Temple's bound for Li₂H₆¹¹⁺ as a hexagonal bipyramid

Nuclei 1–6 (charge 1) are at height z = 0, 1 from the z axis, at azimuths 0°, 60°, …, 300°; nucleus 7 (charge 3) is at (0,0,1.2); nucleus 8 (charge 3) is at (0,0,−1.2). They are held fixed. An electron in ℝ³, at distances r₁, …, r₈ from them, has H = −½Δ − 1/r₁ − … − 1/r₆ − 3/r₇ − 3/r₈ in atomic units. We enclose its ground energy E from a trial function's mean ⟨H⟩ and variance σ².

Bounds are rounded outwards (lower ones down, upper ones up), and gaps come from the printed numbers. Each basis's ⟨H⟩ and Eckart's numerator are rounded up, and ρ and Eckart's denominator down.

The point group D₆h makes the sites within {1–6} and {7,8} equivalent. The distances, which the sums use unrounded, are
site | to 1 | to 2 | to 3 | to 4 | to 5 | to 6 | to 7 | to 8 | others' charge/distance, summed | ⟨H⟩ in its 1s orbital
1 | 0 | 1 | 1.73 | 2 | 1.73 | 1 | 1.56 | 1.56 | 7.50 | −6.90
7 | 1.56 | 1.56 | 1.56 | 1.56 | 1.56 | 1.56 | 0 | 2.4 | 5.09 | −9.59

The ground state has no node, so the group leaves it unchanged, and all trial functions below are invariant too. If ρ is at most the next level of that symmetry, then ⟨(H−E)(H−ρ)⟩ ≥ 0, so E ≥ ⟨H⟩ − σ²/(ρ − ⟨H⟩) once ⟨H⟩ < ρ. Birman–Schwinger with N Sturmian shells on each of the 8 sites and a bounded tail certifies these floors under the first three such levels:
N | lowest | second | third | time
2 | −18.1 | −11.5 | −10.2 | 30 ms
4 | −11.8 | −8.81 | −5.88 | 30 ms
6 | −10.5 | −8.41 | −5.57 | 40 ms
8 | −10.2 | −8.23 | −5.55 | 60 ms
12 | −10.1 | −8.13 | −5.54 | 0.2 s
20 | −9.990 | −8.085 | −5.536 | 3.4 s
So take ρ = −8.09.

As a first trial function u, add up
e^(−3rᵢ²) for i = 1–6;
e^(−0.6rᵢ²) + 10e^(−3rᵢ²) + 9e^(−20rᵢ²) for i = 7,8.
With T = −½Δ and V = T − H, normalized u has ⟨T⟩ = 4.13, ⟨V⟩ = 13.78, ‖Tu‖² = 63.9, 2⟨Tu,Vu⟩ = 206.0 and ⟨V²⟩ = 255.6. So ⟨H⟩ is in [−9.65, −9.64] and σ² = ‖Hu‖² − ⟨H⟩² ≈ 63.9 − 206.0 + 255.6 − 93.1, from unrounded integrals, is at most 20.5, which gives E ≥ −9.65 − 20.5/1.55 ≥ −22.9.

Now give each site Gaussians with exponents 0.15×2.5ʲ, j = 0–31 for s, 1–10 for p, 1–6 for d and 2–4 for f, and keep their combinations of that symmetry; the interval integrals take 22 s. Temple uses the Ritz vector, and Lehmann's bound is Temple's maximized over the basis, which grows in j or in angular momentum, whichever gives the smaller σ². The split is the percentage of σ² within 0.05 of a site, from 0.05 to 0.5, and beyond 0.5 (uncertified).
basis | size | ⟨H⟩ | σ² ≤ | split | Temple | Lehmann | its gap/(−E)
s, j≤3 | 8 | −9.410 | 13.0 | 37/50/13 | −19.26 | −14.15 | 48%
sp, j≤3 | 14 | −9.649 | 10.3 | 41/52/7 | −16.26 | −11.30 | 17%
spd, j≤3 | 23 | −9.675 | 11.0 | 42/51/7 | −16.62 | −11.05 | 14%
spd, j≤6 | 44 | −9.962 | 11.3 | 88/12/<1 | −16.00 | −10.36 | 4.0%
spd, j≤10 | 60 | −9.9762 | 2.38 | 100/<1/<1 | −11.238 | −10.069 | 0.93%
spd, j≤15 | 70 | −9.9762 | 0.251 | 99/<1/1 | −10.110 | −10.008 | 0.32%
spd, j≤20 | 80 | −9.9762 | 0.0278 | 93/2/5 | −9.991 | −9.987 | 0.11%
spd, j≤25 | 90 | −9.97626 | 0.00467 | 59/11/30 | −9.9788 | −9.9784 | 0.021%
spd, j≤31 | 102 | −9.976269 | 0.00230 | 17/23/60 | −9.97749 | −9.97707 | 0.0080%
spdf, j≤31 | 111 | −9.976334 | 0.000316 | 58/16/26 | −9.97651 | −9.97649 | 0.0016%
In the last row Temple's bound is 0.000316/1.89 ≈ 0.00017 under ⟨H⟩, and beats the Sturmian floor −9.990.

Raising the top exponent from 1431 to 139698 divides σ² by 9.5 and lifts Temple's bound by 1.1, while the unrounded ⟨H⟩ moves by 6×10⁻⁵. A missing cusp costs variance in proportion to (charge × ψ)² at the site. The best ψ has |ψ| = 0.19 at {1–6} and |ψ| = 1.7 at {7,8}, which, counting every site, predicts shares of <1% and 100%; within 0.05 of the sites, the row spd, j≤10 has <1% and 100%. In the row spd, j≤6, Lehmann's vector cuts Temple's error, measured from −9.976334, 16-fold although only 46% of it is the wanted state; 54% is the last row's second Ritz state, at −8.07.

Leaving out some of the 111 functions moves the two unrounded bounds as follows:
left out | ⟨H⟩ rises by | Lehmann falls by
j>10 | 6.3×10⁻⁵ | 0.087
exponents up to 0.375 | 4.5×10⁻⁶ | 2.5×10⁻⁵
p | 0.0060 | 0.051
d | 0.0014 | 0.0060
f | 6.5×10⁻⁵ | 0.00058
those on {1–6} | 0.0094 | 0.0094
those on {7,8} | 0.51 | 0.24

The second level's floor from N = 2, −11.5, is under E itself and can't serve as ρ. With ρ = −8.81 from N = 4, Temple's last gap would be 0.00027 in place of 0.00017. Ignoring symmetry, ρ couldn't exceed the first excited level, about −9.648 (uncertified), which would widen the gap at least 5.7-fold. Lehmann's method with two levels under ρ = −5.54 gives E ≥ −9.97640. Its floor for the second level of this symmetry, with the second Ritz value, puts that level in [−8.07132, −8.07116], which is [1.90501, 1.90524] above E. By Eckart's inequality, at most (⟨H⟩ − E)/(ρ − E) ≤ 6.6×10⁻⁵/1.88 ≤ 3.6×10⁻⁵ of the last Ritz vector's squared norm lies outside the true state. Altogether −9.9764 ≤ E ≤ −9.976334.